Choosing N-representability conditions beyond P, Q and G: 10 electrons in 8 orbitals of propargyl alcohol with its C1–C2 bond stretched to 2.90 Å

Propargyl alcohol (C₃H₄O, SMILES C#CCO, with its heavy atoms numbered from the left), with its C1–C2 bond stretched from 1.20 to 2.90 Å. Bond lengths in Å: C3–O 1.41. We keep 10 electrons in 8 atom-centred combinations of RHF/6-31G orbitals, and freeze the other 20. They are 1 = sp(C3→O), 2 = sp(O→C3), 3 = sp(O), 4 = sp(C1), 5 = p(O), 6 = p(C1), 7 = p(C2), 8 = p′(C1).

H = Σ h_pq E_pq + ½ Σ (pq|rs)(E_pq E_rs − δ_qr E_ps), where E_pq = a_p†a_q + b_p†b_q, and a and b annihilate up and down electrons. Our bounds are for this finite model, defined by these rounded integrals, with h_pq = h_qp, (pq|rs) = (qp|rs) = (rs|pq) and all others zero. Repulsion integrals under 2 were replaced by their mean field. All energies are in millihartree.
h11 = −3203, h22 = −4822, h33 = −4614, h44 = −2535, h55 = −4355, h66 = −2170, h77 = −2281, h88 = −2204, h12 = −447, h13 = −139, h14 = −2, h15 = 20, h16 = −21, h17 = 84, h23 = −280, h24 = −1, h25 = 16, h26 = 33, h27 = 8, h34 = 2, h35 = 15, h36 = 9, h37 = 15, h45 = 2, h46 = 15, h47 = 3, h57 = −1, h67 = 16
(11|11) = 766, (11|22) = 517, (11|33) = 377, (11|44) = 129, (11|55) = 410, (11|66) = 122, (11|77) = 301, (11|88) = 118, (22|22) = 1016, (22|33) = 732, (22|44) = 116, (22|55) = 764, (22|66) = 110, (22|77) = 231, (22|88) = 107, (33|33) = 894, (33|44) = 108, (33|55) = 714, (33|66) = 103, (33|77) = 197, (33|88) = 100, (44|44) = 643, (44|55) = 114, (44|66) = 532, (44|77) = 205, (44|88) = 560, (55|55) = 764, (55|66) = 108, (55|77) = 216, (55|88) = 105, (66|66) = 549, (66|77) = 182, (66|88) = 519, (77|77) = 574, (77|88) = 178, (88|88) = 609
(12|12) = 15, (13|13) = 9, (15|15) = 6, (17|17) = 3, (23|23) = 67, (25|25) = 69, (35|35) = 95, (46|46) = 92, (48|48) = 97, (67|67) = 2, (68|68) = 29
(11|12) = 28, (11|13) = −41, (11|15) = −2, (11|16) = 8, (11|17) = 18, (11|23) = 38, (11|37) = −2, (11|67) = −3, (22|12) = 6, (22|13) = 4, (22|15) = −2, (22|16) = 6, (22|17) = 10, (22|23) = 67, (22|26) = −8, (22|27) = −4, (22|36) = −2, (22|37) = −6, (22|46) = −2, (22|57) = −5, (33|12) = −17, (33|13) = 32, (33|15) = −2, (33|16) = 4, (33|17) = 4, (33|23) = 8, (33|26) = −6, (33|27) = −4, (33|36) = −3, (33|37) = −9, (33|46) = −2, (33|57) = −6, (44|13) = −3, (44|15) = −2, (44|25) = −2, (44|26) = −3, (44|35) = −3, (44|67) = −12, (55|12) = −5, (55|13) = 16, (55|15) = −2, (55|16) = 4, (55|17) = 5, (55|23) = 26, (55|26) = −5, (55|27) = −4, (55|37) = −6, (55|46) = −3, (55|57) = −5, (66|13) = −3, (66|15) = −2, (66|25) = −2, (66|26) = −3, (66|35) = −3, (66|67) = −13, (77|13) = −14, (77|15) = −8, (77|16) = −2, (77|17) = 4, (77|23) = 7, (77|25) = −8, (77|27) = −7, (77|35) = −7, (77|37) = 2, (77|57) = −2, (77|67) = −14, (88|13) = −2, (88|15) = −2, (88|25) = −2, (88|26) = −3, (88|35) = −3, (88|67) = −13
(12|13) = −3, (12|23) = 7, (13|23) = −8, (15|25) = 6, (15|35) = 9, (25|35) = 40, (35|37) = −2, (35|57) = −2, (46|47) = −2

How cheaply can we bound the energy E of the lowest singlet to within 0.15? The variational 2-RDM (two-electron reduced density matrix) lower bound, or bootstrap, is a semidefinite program. Its unknowns are the one- and two-body moments (expectation values), and it minimizes ⟨H⟩ under conditions that the true state meets. The moments that it finds, the minimizer, need not be those of any state. They can be taken real, and averaged over spin rotations and the changes of orbitals' signs that leave H unchanged. We start with the sum rules ⟨N⟩ = 10, ⟨E_pq N⟩ = 10⟨E_pq⟩ and ⟨S²⟩ = 0, and with ⟨O†O⟩ ≥ 0 for every O that removes two electrons (the P condition), adds two (Q) or moves one (G). At each step we try further conditions, going on to larger ones, up to a limit, if none gains much. We shortlist them by their results, and from that list keep the cheapest that meets the target, or else the cheapest that gains at least two thirds as much as the best.

For orbital 1, say, α1 = a1†a1, β1 = b1†b1, α1′ = 1 − α1, n1 = E11, m1 = 2 − n1, q1 = n1 − 1, S1 is its spin, and z1, s1 and d1 project on zero, single and double occupation. A configuration lists the number of electrons in each orbital. The upper bound comes from a trial state, here the lowest singlet eigenvector, at −21481.669. Its main configurations, with their weights rounded down, are 11222011 51.9%, 02222011 31.1%, 20222011 9.5%, 11202211 1.6%, 12222001 1.4%, 21222001 1.2%. Numbers are computed in floating point unless they are called proved. Proved bounds are rounded outwards. Unproved energies and gains can be off by 1 in their last digit, as we round them so that they add up. Working uses the printed numbers, an expectation value given without working uses the unrounded moments, and a 0 may be a small number rounded.

Step 1. P, Q and G give −21485.045, which leaves a gap of 3.376. We show a few of the moments, rounded, in units of 10⁻⁴. We mostly pick ones that differ a lot from the trial state's, or that a test below depends on.
moment | meaning | trial state | minimizer
q8 | excess electrons in p′(C1) | 0 | −1603
s8 | p′(C1) singly occupied | 10000 | 8277
z4 | sp(C1) empty | 301 | 404
S4·S7 | spin correlation of sp(C1) and p(C2) | 0 | −233
S6·S7 | spin correlation of p(C1) and p(C2) | 0 | −1042
E67 | an electron from p(C2) to p(C1) | 590 | 950
E84² | a pair from sp(C1) to p′(C1) | 0 | −713
Against the trial state, the minimizer changes the terms of H that move no electrons by +4.52. Among the others, it saves most on moving a pair from sp(C1) to p′(C1) (−6.91).

Erdahl's T1 condition is ⟨O†O + OO†⟩ ≥ 0 for any sum O of products of three annihilators. The three-body terms cancel. T2 is like T1, but for products of a creator followed by two annihilators. The negative eigenvalues of the whole T1 matrix, over spin orbitals, add up to −1370 in those units, with most weight on products of the orbitals 468 (39%), 128 (9%), 467 (8%) and 127 (7%). Those of T2 add up to −4208, led by 4†47 (15%), 4†48 (13%), 8†78 (7%) and 7†68 (4%).

To find the numbered tests, we scan thousands of simple inequalities at the minimizer, and pick a few that it breaks, favouring short ones with a large estimated gain.

(1) W = 3 S3·S4 + S4·S7 vanishes unless sp(C1) has an unpaired electron. If only orbital 3 has one too, W ≥ −9/4, and if only 7 has, W ≥ −¾. If both have, W is 1 in the quartet and −1 ± ½√7 in the doublets. So, rounding down, W ≥ −(19/8) s4.
⟨(19/8) s4 + 3 S3·S4 + S4·S7⟩ = (19/8)(13) + 3(0) + (−233) ≈ −202, which is impossible. The trial state gives 2.8.

T2′ extends T2 by letting each of its two squares add its own single annihilators, on any of the same orbitals, to O. Braces limit O to some orbitals. Three sets in braces give the orbitals for each of O's three factors. We can ask that a few orbitals have a positive reduced density matrix, with only the electron numbers and spins that the other orbitals can complete. Its higher moments are new unknowns, shared with any other condition on those orbitals.
A condition's cost is its number of Lagrange multipliers: one for an equation or inequality, and r(r + 1)/2 for each spin block with r rows, which makes 6304 for P, Q and G. Its least eigenvalue is that of its matrix at the current minimizer, in the moments' units, with a row for each distinct product of operators. Its gain is the rise in the bound when we add it and solve again. A density matrix has a row for each allowed state. Higher moments are chosen to make the least eigenvalue as large as possible, even where kept conditions share them.
To search for good orbitals for a type of condition, we estimate the gains of many choices, solve with up to three of the most promising, and list the best. Other candidates may just take the orbitals of a numbered test. In all we solve with 11 conditions, and list 7.
condition | cost | least eigenvalue | gain
T2′ on {4}†{4}{7,8} | 58 | −258 | 2.351
density matrix of {3,4,7} | 105 | −9.3 | 2.351
T1 on {1,4}{7,8}{2,6,7} | 308 | −251 | 2.472
(1) for every choice of orbitals | 336 | – | 2.350
T2 on {4,5,7} | 423 | −150 | 2.350
T1 on {1,4,5,6,8} | 875 | −246 | 2.270
density matrix of {4,5,6,7} | 902 | −3.3 | 2.436
We keep T2′ on {4}†{4}{7,8}, and the gap falls to 1.025.

Step 2.
moment | meaning | trial state | minimizer
q8 | excess electrons in p′(C1) | 0 | −1538
s8 | p′(C1) singly occupied | 10000 | 8435
q1q8 | excess electrons in sp(C3→O) times excess electrons in p′(C1) | 0 | 320
S6·S7 | spin correlation of p(C1) and p(C2) | 0 | −1212
E84² | a pair from sp(C1) to p′(C1) | 0 | −616

The negative eigenvalues of T1 add up to −1376, led by 488 (12%), 467 (11%), 126 (8%) and 468 (8%). Those of T2 add up to −3939, led by 8†67 (7%), 7†48 (5%), 7†12 (3%) and 6†67 (3%).

(2) This tests the amplitude for moving an electron from sp(O→C3) to p(C2) with the T2 operators u = b8†a1a2 and v = b8†a1a7, writing (u,v) for ⟨u†v + vu†⟩.
(u,u) = ⟨α1α2β8′ + α1′α2′β8⟩ = ⟨¼ + ¼ q1q2 − ¼ q1q8 − ¼ q2q8 + ⅓ S1·S2 + ⅓ S1·S8 + ⅓ S2·S8⟩ = 2500 + ¼(−4211) − ¼(320) − ¼(−354) + ⅓(−4044) + ⅓(99) + ⅓(−375) = 15.75
(v,v) = ⟨α1α7β8′ + α1′α7′β8⟩ = ⟨¼ + ¼ q1q7 − ¼ q1q8 − ¼ q7q8 + ⅓ S1·S7 + ⅓ S1·S8 + ⅓ S7·S8⟩ = 2500 + ¼(−196) − ¼(320) − ¼(77) + ⅓(−317) + ⅓(99) + ⅓(−5936) ≈ 300
(u,v) = ⟨a7†a2α1 − a7†a2β8⟩ = ⟨−⅙ E72 + ⅙ E72q1 − ⅓ E72q8 − ⅙ E12E71 − ⅙ E82E78⟩ = −⅙(348) + ⅙(731) − ⅓(−27) − ⅙(−1924) − ⅙(1761) = 100
For O = 4u − v, (O,O) = 16(15.75) + 300 − 8(100) = −248, which is impossible. The trial state gives 71. Mixing in 248/319 ≈ 78% of the trial state would repair it, so alone it can close at most that much of the gap.

(3) An odd number of electrons in sp(C1) and p(O) leaves a net spin. With Y = m4 + m5 − 2 q8 − 1 and T = S4 + S5, Y + 2Tz is odd, so its square is at least 1, and averaging over rotations gives 3Y² + 4T² ≥ 3.
⟨Y²⟩ = ⟨5 − m4 − m5 + 4 q8 + 2 z4 + 2 z5 − 4 s8 + 2 m4m5 − 4 m4q8 − 4 m5q8⟩ = 50000 − 636 − 52 + 4(−1538) + 2(316) + 2(3) − 4(8435) + 2(18) − 4(180) − 4(−4) = 9390
⟨T²⟩ = ⟨¾ s4 + ¾ s5 + 2 S4·S5⟩ = ¾(4) + ¾(46) + 2(−1) = 35.5
⟨3Y² + 4T² − 3⟩ = 3(9390) + 4(35.5) − 30000 = −1688, which is impossible. The trial state gives 16.2.

We solve with 15 conditions, and list 10.
condition | cost | least eigenvalue | gain
(2) alone | 1 | – | 0.011
(2) with any coefficients | 3 | −16 | 0.012
density matrix of {4,5,8} | 105 | −4.8 | 0.020
(3) for every choice of orbitals | 168 | – | 0.017
T1 on {1,4}{7,8}{2,6,7} | 308 | −24 | 0.125
T1 on {1,2,3,6,7} | 875 | −61 | 0.248
density matrix of {1,2,6,7} | 902 | −1.9 | 0.435
T1 on {1,7}{2,6,7}{1,2,3,5,6} | 925 | −59 | 0.288
T2 on {1,2,3,5,6,7}†{1,7}{1,2,7} | 1347 | −40 | 0.274
T2′ on {1,2,3,5,6,7}†{1,7}{2,7} | 1656 | −39 | 0.364
The last addition has cut the gain of T1 on {1,4}{7,8}{2,6,7} from 2.472 to 0.125. We keep the density matrix of {1,2,6,7}, and the gap falls to 0.590.

Step 3.
moment | meaning | trial state | minimizer
s8 | p′(C1) singly occupied | 10000 | 8919
m4q8 | holes in sp(C1) times excess electrons in p′(C1) | 0 | 95
n6q8 | electrons in p(C1) times excess electrons in p′(C1) | 0 | −1031
S6·S7 | spin correlation of p(C1) and p(C2) | 0 | −793
E84² | a pair from sp(C1) to p′(C1) | 0 | −421

The negative eigenvalues of T1 add up to −776, led by 488 (11%), 467 (10%), 468 (10%) and 128 (6%). Those of T2 add up to −2274, led by 8†67 (4%), 4†47 (4%), 7†48 (4%) and 4†46 (3%).

(4) An odd number of electrons in sp(C1), p(C1) and p′(C1) leaves a net spin. With Y = m4 − n6 − q8 and T = S4 − S6 − S8, Y + 2Tz is odd, so 3Y² + 4T² ≥ 3.
⟨Y²⟩ = ⟨1 + m4 + n6 + 2 z4 + 2 d6 − s8 − 2 m4n6 − 2 m4q8 + 2 n6q8⟩ = 10000 + 627 + 1727 + 2(311) + 2(257) − 8919 − 2(1129) − 2(95) + 2(−1031) = 61
⟨T²⟩ = ⟨¾ s4 + ¾ s6 + ¾ s8 − 2 S4·S6 − 2 S4·S8 + 2 S6·S8⟩ = ¾(5) + ¾(1213) + ¾(8919) − 2(3) − 2(2) + 2(−82) ≈ 7429
⟨3Y² + 4T² − 3⟩ = 3(61) + 4(7429) − 30000 = −101, which is impossible. The trial state gives 16.3.

Doublet or quartet limits O to that spin.
We solve with 12 conditions, and list 7.
condition | cost | least eigenvalue | gain
T2 on {4}†{4,6}{4,6,8} | 42 | −16 | 0.043
density matrix of {4,6,8} | 105 | −2.7 | 0.091
T1 on {4}{4,6,8}{1,2,3,5,7,8} | 501 | −40 | 0.105
T1 on {3,4,6,7,8} | 875 | −48 | 0.081
density matrix of {1,2,5,7} | 902 | −0.08 | 0.106
quartet T2 on {1,2,3,5,7} | 1275 | −5.9 | 0.137
T2′ on {1,2,3,5,6,7}†{1,7}{2,7} | 1656 | −2.0 | 0.045
We keep T1 on {4}{4,6,8}{1,2,3,5,7,8}, and the gap falls to 0.485.

Step 4.
moment | meaning | trial state | minimizer
q8 | excess electrons in p′(C1) | 0 | −716
s8 | p′(C1) singly occupied | 10000 | 9238
S6·S7 | spin correlation of p(C1) and p(C2) | 0 | −536
E67 | an electron from p(C2) to p(C1) | 590 | 756
E84² | a pair from sp(C1) to p′(C1) | 0 | −286
Against the trial state, the minimizer changes the terms of H that move no electrons by +1.74. Among the others, it saves most on moving a pair from sp(C1) to p′(C1) (−2.77), then an electron from p(C2) to p(C1) (−0.83).

The negative eigenvalues of T1 add up to −221, led by 468 (13%), 127 (12%), 467 (12%) and 477 (6%). Those of T2 add up to −894, led by 4†47 (4%), 7†68 (3%), 4†14 (3%) and 8†48 (3%).

We solve with 15 conditions, and list 8.
condition | cost | least eigenvalue | gain
density matrix of {4,6,8} | 105 | −0.90 | 0.039
T2 on {4,6,8} | 423 | −10 | 0.013
T1 on {1,2,3,5,7} | 875 | −4.3 | 0.093
quartet T2 on {1,2,3,5,7} | 1275 | −4.9 | 0.120
T2′ on {4,6,8}†{4,6,8}{4,6,7,8} | 1602 | −25 | 0.056
density matrices of {1,2,3,7} and {4,6,7,8} | 1804 | −0.68 | 0.312
T1 on {1,2,3,5,6,7} | 2695 | −5.7 | 0.111
T2 on {1,2,3,5,7}†{2,7}{1,2,3,5,7} | 3870 | −6.6 | 0.130
We keep the density matrices of {1,2,3,7} and {4,6,7,8}, and the gap falls to 0.173.

Step 5. The unit is now 10⁻⁵.
moment | meaning | trial state | minimizer
q8 | excess electrons in p′(C1) | 0 | −258
s8 | p′(C1) singly occupied | 100000 | 99722
S6·S7 | spin correlation of p(C1) and p(C2) | −1 | −169
E25² | a pair from p(O) to sp(O→C3) | −883 | −1043
E84² | a pair from sp(C1) to p′(C1) | 0 | −102

The negative eigenvalues of T1 add up to −968, led by 468 (14%), 278 (9%), 127 (8%) and 467 (8%). Those of T2 add up to −5216, led by 4†47 (4%), 7†46 (4%), 2†46 (3%) and 8†17 (3%).

We solve with 5 conditions, and list 3.
condition | cost | least eigenvalue | gain
quartet T2 on {1,2,3,5,7} | 1275 | −9.9 | 0.018
T1 on {1,2,3,5,6,7} | 2695 | −25 | 0.044
T1 on {1,2,6,8}{1,6,7,8}{2,3,4,6,7,8} | 4206 | −54 | 0.001
We keep T1 on {1,2,3,5,6,7}, and the gap falls to 0.129.

These five additions cost 5960, and meet the target. Leaving out each addition in turn would lose 0.000, 0.052, 0.030, 0.245 and 0.044. So T2′ on {4}†{4}{7,8}, the costliest that the target can spare, could now be dropped, which would save 58 and leave a gap of 0.129. For comparison, P, Q and G would leave 0.430 with all of T1 at a cost of 15792, or 0.033 with all of T2′ at a cost of 164856.

For the conditions that we kept, the Lagrange multipliers write H as a constant plus terms with nonnegative expectation values (a sum-of-squares certificate, too long to print). Rounding them and the trial state, checking in exact arithmetic and rounding the result outwards proves −21481.798 ≤ E ≤ −21481.668.
Evaluating the certificate in the trial state shows where the remaining gap is, rounded so as to add up: 0.001 in P, 0.018 in Q, 0.054 in G, 0.007 in the density matrix of {1,2,6,7}, 0.009 in T1 on {4}{4,6,8}{1,2,3,5,7,8}, 0.013 in the density matrices of {1,2,3,7} and {4,6,7,8} and 0.027 in T1 on {1,2,3,5,6,7}. The other condition has under 0.001.